Bounds on the spin states of a dimer of corner-sharing t₂g ions with five electrons

The cluster has six orbitals and five electrons, with model parameters in eV:
- ion A: orbitals xz, yz and xy at ε = 0, with yz and xy raised by 0.5; U = 2, J = 0.3
- ion B: orbitals xz, yz and xy at ε = −1, with yz and xy raised by 0.5; U = 2, J = 0.3
Each atom has Σ εᵢnᵢ + U Σ nᵢ↑nᵢ↓, plus Kanamori's (U − 5J/2)nᵢnⱼ − 2J Sᵢ·Sⱼ + J(c†ᵢ↑c†ᵢ↓cⱼ↓cⱼ↑ + h.c.) for each pair of its orbitals. The hopping −t Σσ (c†ᵢσ cⱼσ + h.c.) has t = 0.1 for A(xz)–B(xz) and A(yz)–B(yz).

E(S) is this finite model's lowest energy with total spin S, measured from 2.9 eV, the rounded minimum without hopping. Which spin is lowest, and how much of the Hilbert space does a proof need?

Bounds are rounded outwards (lower ones down, upper ones up, after a tiny safety margin that can shift even round values). Unless stated otherwise, differences and percentages come from the printed numbers, and those marked ≤ are rounded up.

Write n(s) for an atom with n electrons and spin s. The atomic multiplets used below are
- A: 1(1/2) at 0 and 0.5; 2(1) at 1.6 and 2.1; 2(0) at 1.874 and 2.2; 3(3/2) at 4.3; 3(1/2) at 4.917, 5.2, 5.8 and 6.083
- B: 2(1) at −0.4 and 0.1; 3(3/2) at 1.3; 3(1/2) at 1.917, 2.2 and 3.083; 4(1) at 5.1 and 5.6

Sort the states of spin S into classes by the multiplet on each atom. If a state's parts have lengths xₖ, then ⟨H⟩ ≥ Σ fₖxₖ² − 2Σ τₖₗxₖxₗ, where fₖ is class k's atomic energy and τₖₗ, for l < k, is the norm of the hopping between two classes. So this comparison matrix's lowest eigenvalue bounds E(S) from below. H also conserves the parity of the electron count in each of {A(xz), B(xz)}, {A(yz), B(yz)}, A(xy) and B(xy), so each parity sector can have its own matrix, and E(S) is at least the least of their bounds. Numerically a lowest state lies in (even, even, even, odd) for S = 1/2 and (even, odd, odd, odd) for S = 3/2 and 5/2. There the matrix has 25 classes for S = 1/2, 12 classes for S = 3/2 and two classes for S = 5/2, of which the table lists the main ones.

class | A B | f | τ to earlier rows, S = 1/2 | τ to earlier rows, S = 3/2 | τ to earlier rows, S = 5/2 | x² at the bound, S = 1/2 | true weight
1 | 2(1) 3(3/2) | 0 | – | – | – | 0.990 | 0.990
2 | 2(0) 3(3/2) | 0.6 | no such state | – | no such state | – | –
3 | 2(0) 3(1/2) | 0.891 | – | no such state | no such state | 0.00003 | 0.00003
4 | 2(1) 3(1/2) | 0.9 | – | – | no such state | 0.00008 | 0.00002
5 | 3(3/2) 2(1) | 1 | no such state | 0.0667 to 1, 0.0745 to 4 | 0.100 to 1 | – | –
6 | 2(1) 3(1/2) | 1.117 | no such state | 0.0880 to 5 | no such state | – | –
7 | 2(0) 3(1/2) | 1.5 | – | no such state | no such state | 0.00008 | 0.00006
8 | 3(1/2) 2(1) | 1.9 | 0.0817 to 1, 0.0289 to 4, 0.0500 to 7 | 0.0745 to 1, 0.100 to 2, 0.0667 to 4, 0.0787 to 6 | no such state | 0.002 | 0.002
9 | 2(0) 3(1/2) | 2.057 | – | no such state | no such state | 0.00003 | 0.00003
10 | 3(1/2) 2(1) | 2.117 | 0.111 to 1, 0.0320 to 3, 0.0393 to 4, 0.0681 to 7, 0.115 to 9 | 0.0880 to 1, 0.0681 to 2, 0.0787 to 4, 0.00713 to 6 | no such state | 0.003 | 0.003
11 | 3(1/2) 2(1) | 2.5 | 0.0817 to 1, 0.0337 to 3, 0.0289 to 4, 0.0500 to 7, 0.00932 to 9 | no such state | no such state | 0.001 | 0.001
12 | 1(1/2) 4(1) | 5.6 − 2.9 = 2.7 | 0.115 to 1, 0.0313 to 3, 0.0408 to 4, 0.0707 to 7, 0.113 to 9 | no such state | no such state | 0.002 | 0.002
13 | 1(1/2) 4(1) | 0.5 + 5.1 − 2.9 = 2.7 | 0.115 to 1, 0.0238 to 3, 0.0408 to 4, 0.0707 to 7, 0.00659 to 9 | 0.0913 to 1, 0.0707 to 2, 0.0817 to 4, 0.0964 to 6 | no such state | 0.002 | 0.002
14 | 3(1/2) 2(1) | 3.283 | 0.0308 to 1, 0.00201 to 3, 0.0109 to 4, 0.0189 to 7, 0.00726 to 9 | 0.0244 to 1, 0.0189 to 2, 0.0218 to 4, 0.0257 to 6 | no such state | 0.00009 | 0.00009
the rest | … | … | … | … | … | 0.00005 | 0.00004

With their entries unrounded, the whole matrices' lowest eigenvalues are at least −0.02240, −0.01472 and −0.00991. Next, keep all states below a cut in f. Alone they give an upper bound. Keeping their coupling to the rest, whose own block is replaced by floors from its comparison matrix, gives a lower bound. For S = 1/2 the cuts keep 15, 123 and 184 of 210 states. The last row is a verified diagonalization, and the others took 0.4 s in all.

method | E(1/2) | E(3/2) | E(5/2)
classes by charge alone | ≥ −0.0824 | ≥ −0.0516 | ≥ −0.0100
classes by multiplet | ≥ −0.0250 | ≥ −0.0198 | ≥ −0.0100
classes by multiplet and parity | ≥ −0.0224 | ≥ −0.0148 | ≥ −0.0100
cut at 1 eV | [−0.0224, 0.0001] | [−0.0147, 0.0001] | [−0.0100, 0.0001]
cut at 3 eV | [−0.0223, −0.0219] | [−0.0145, −0.0141] | [−0.0100, −0.0099]
cut at 6 eV | [−0.0223, −0.0222] | [−0.0145, −0.0144] | [−0.0100, −0.0099]
all states | [−0.02229, −0.02228] | [−0.01441, −0.01440] | [−0.00991, −0.00990]

For S = 1/2 the multiplet bound in the sector shown misses the last row's upper end by 0.00012 eV, or 0.54% of |E(1/2)|, which measures the gain from hopping. Making the true state's couplings between classes all negative accounts for 28% of the unrounded slack; that part is interference around loops of classes. The ground state is a doublet, and the quartet is 7.87 to 7.89 meV higher. Given its upper bound, the rows down to classes by multiplet already exclude the other spins shown. Successive intervals from S = 1/2 are in the ratio 1 : 0.57, where a Heisenberg coupling gives 1 : 5/3 and pure double exchange gives equal ones.

With every hopping scaled, the bound by multiplet and parity and a numerical eigenvector give these brackets.

factor | E(1/2) | E(3/2) | E(5/2) | width/|E(1/2)|
0.25 | [−0.00139, −0.00138] | [−0.00090, −0.00089] | [−0.00063, −0.00062] | –
0.5 | [−0.00557, −0.00555] | [−0.00360, −0.00358] | [−0.00250, −0.00249] | ≤0.37%
1.5 | [−0.05100, −0.05036] | [−0.0343, −0.0327] | [−0.02202, −0.02201] | 1.3%
2 | [−0.0922, −0.0900] | [−0.0640, −0.0590] | [−0.03852, −0.03851] | 2.4%